A moment bootstrap for the site-dependent Hubbard model on the chain at n = 13/8

Spin-½ electrons move on an infinite one-dimensional lattice with sites A and B in each cell. Each cell's bonds, with the far end's cell offset in brackets, are A–B, B–A(1). Each site has two bonds.

  H = −Σ_bonds t T_ij + Σ_sites U d_i,

with T_ij = Σ_σ (c†_iσ c_jσ + h.c.), n_i = n_i↑ + n_i↓ and d_i = n_i↑ n_i↓. Here t = 1; U = 8 on A; U = 0 on B. There are n = 13/8 electrons per site, or 13/4 per cell, and e is the ground-state energy per site. Which families of operators raise the lower bound on e most?

Bounds on e are rounded outwards (lower ones down, upper ones up). Gaps and percentages come from the rounded bounds.

For any operators O_a, the matrix ⟨O_a† O_b⟩ is positive semidefinite. The expectation values (moments) of a ground state averaged over the symmetries of H obey this. So the least energy of all symmetric moments that do, and that have the given density, is a lower bound, which a sum of squares certifies. Sites are named by position, so B1 is site B of cell 1. The equations of motion
  [c↑(A1), H] = −[c↑(B0) + c↑(B1)] + 8 n↓(A1) c↑(A1),
  [c↑(B0), H] = −[c↑(A0) + c↑(A1)]
suggest which O to try.

Positive density matrices on single bonds, kept throughout, give e ≥ 0.82294. At that optimum the amplitudes g = ⟨c†_i↑ c_j↑⟩ around site A have Σg² = 2 × 0.084² ≈ 0.014, within Pauli's limit ⟨n↑⟩(1 − ⟨n↑⟩) = 0.645 × 0.355 ≈ 0.229. Operators are taken from windows: those of radius 0 to 4, counted in bonds, around the sites A0 B0 hold 2, 4, 6, 8 and 10 sites. Taking as O every c_i and c†_i in the largest window gives 0.83721. That optimum has Σg² = 2 × 0.077² ≈ 0.012. The site is empty, spin up, spin down or doubly occupied with probabilities 0, 0.3565, 0.3565 and 0.287, for which Cauchy–Schwarz allows 0.3565(√0 + √0.287)² ≈ 0.102. Adding b_iσ = (2n_i,−σ − 1)c_iσ gives 0.85913. With windows of radius 0, 1, 2, 3 and 4 this bound is 0.82294, 0.84277, 0.85606, 0.85843 and 0.85913.

Upper bounds come from trial states. Uncorrelated sites, filled at random so as to minimize just the on-site terms, have energy 1. A Hartree–Fock state (local spins up to 0.36, a net spin of 0.19 per site) gives e ≤ 0.88343. Matrix-product states of bond dimension 16, 40 and 100 give e ≤ 0.88091, 0.88058 and 0.88055. A gap is the distance from a lower bound to 0.88055, relative to the energy 1 − 0.88055 = 0.11945 gained over the uncorrelated sites.

Each round now tries every remaining family and keeps the best. One-site operators fill the window of radius 3, and the others that of radius 2, which has 5 bonds. Here a pair i, j is a bond; a triple i, j, k is any three connected sites; l is two bonds from i; ñ_i = n_i − 1; S is the spin. Adjoints and all spin components are included. The 3-site ρ is the density matrix of the sites A0 B0 A1 and B0 A1 B1. A ground state also has ⟨[H, O]⟩ = 0, which is tried for number-conserving O of low degree whose equation needs no new moments. Each entry is the rise of the rounded lower bound, in percent of the distance 0.02142 from 0.85913 to the upper bound, and 0 stands for anything under 0.05.
family | new moments at first | round 1 | round 2 | round 3 | round 4 | round 5 | round 6
{n_i, n_i², S_i, c†_i c_j} | 91 | 0 | 0 | 0 | 0 | 0 | 0
{c_i c_i, c_i c_j} | 31 | 0 | 0 | 0 | 0 | 0 | 0
ñ_i c_j | 70 | 4.5 | 0.5 | 0.1 | 0.7 | kept | kept
S_i c_j | 84 | 12.3 | 0.4 | 0.2 | 0.5 | 0.5 | 0.5
c†_i c_j c_j | 70 | 0.1 | 0.3 | 0.3 | 0.4 | 0.5 | 0.5
S_i S_j | 16 | 0 | 0 | 0 | 0 | 0 | 0
S_i b_j | 84 | 12.0 | 0.4 | 0.2 | 0.4 | 0.7 | kept
ñ_i b_j | 70 | 4.4 | 0.5 | 0.1 | 0.7 | 0.2 | 1.9
c†_i c_j c_k | 250 | 5.1 | 1.3 | 0.6 | kept | kept | kept
c_i c_j c_k | 36 | 0 | 0 | 0 | 0.1 | 0.2 | 0
c_i c_l | 12 | 0 | 0 | 0 | 0 | 0 | 0
S_i c_l | 72 | 43.9 | 2.0 | kept | kept | kept | kept
3-site ρ | 94 | 71.6 | kept | kept | kept | kept | kept
⟨[H, O]⟩ = 0 | 0 | 0.2 | 0.1 | 0.1 | 0.1 | 0.1 | 0.3
Once S_i b_j is in, the gain from ñ_i b_j grows from 0.2% to 1.9%. Once c†_i c_j c_k is in, the gain from ñ_i c_j grows from 0.1% to 0.7%. Most of what S_i c_l offered in round 1 is also supplied by 3-site ρ. Most of what S_i c_j offered in round 1 is also supplied by 3-site ρ.

In the ladder each row adds to those above it. The last columns are some uncertified means at one optimum. Sums and limits use their unrounded values.
added | moments | largest matrix | seconds for this solve alone | lower bound | gap | d_i on A | T_ij | S_i·S_j | Σg² | its Cauchy–Schwarz limit
bonds only | 14 | 4 | <0.1 | 0.82294 | 48% | 0.290 | 0.335 | 0.000 | 0.014 | 0.103
c_i | 26 | 10 | <0.1 | 0.83721 | 36% | 0.287 | 0.310 | −0.0003 | 0.012 | 0.102
b_i | 54 | 20 | <0.1 | 0.85913 | 18% | 0.283 | 0.275 | −0.005 | 0.009 | 0.105
3-site ρ | 148 | 20 | 0.1 | 0.87446 | 5.1% | 0.281 | 0.251 | −0.006 | 0.008 | 0.111
S_i c_l | 212 | 28 | 0.1 | 0.87488 | 4.7% | 0.281 | 0.250 | −0.005 | 0.008 | 0.110
c†_i c_j c_k | 506 | 52 | 0.6 | 0.87501 | 4.6% | 0.281 | 0.249 | −0.004 | 0.008 | 0.110
ñ_i c_j | 635 | 62 | 0.8 | 0.87517 | 4.5% | 0.281 | 0.249 | −0.004 | 0.008 | 0.110
S_i b_j | 855 | 72 | 1 | 0.87533 | 4.4% | 0.281 | 0.247 | −0.004 | 0.008 | 0.110
ñ_i b_j | 1021 | 82 | 2 | 0.87573 | 4.0% | 0.281 | 0.247 | −0.004 | 0.008 | 0.110
all the others at once | 1613 | 102 | 4 | 0.87596 | 3.8% | 0.280 | 0.245 | −0.004 | 0.007 | 0.110

From the bound 0.87573 after round 6, leaving out c†_i c_j c_k costs 0.00077; S_i b_j costs 0.00051; c_i costs 0.00041; ñ_i b_j costs 0.00040; b_i costs 0.00035; 3-site ρ costs 0.00027; ñ_i c_j costs 0.00013; S_i c_l costs 0.00012.

The gap 0.00459 of the best bound splits among the terms of H by the difference of their uncertified means:
term | coefficient per site | mean in the bound | in the best trial state | part of the gap
d_i on A | 4 | 0.28020 | 0.27873 | −0.0059
T_ij | −1 | 0.24485 | 0.23438 | 0.0105

Result: 0.87596 ≤ e ≤ 0.88055, a gap of 3.8%. The best mean-field energy found, 0.88343, is too high by 0.00288 to 0.00747.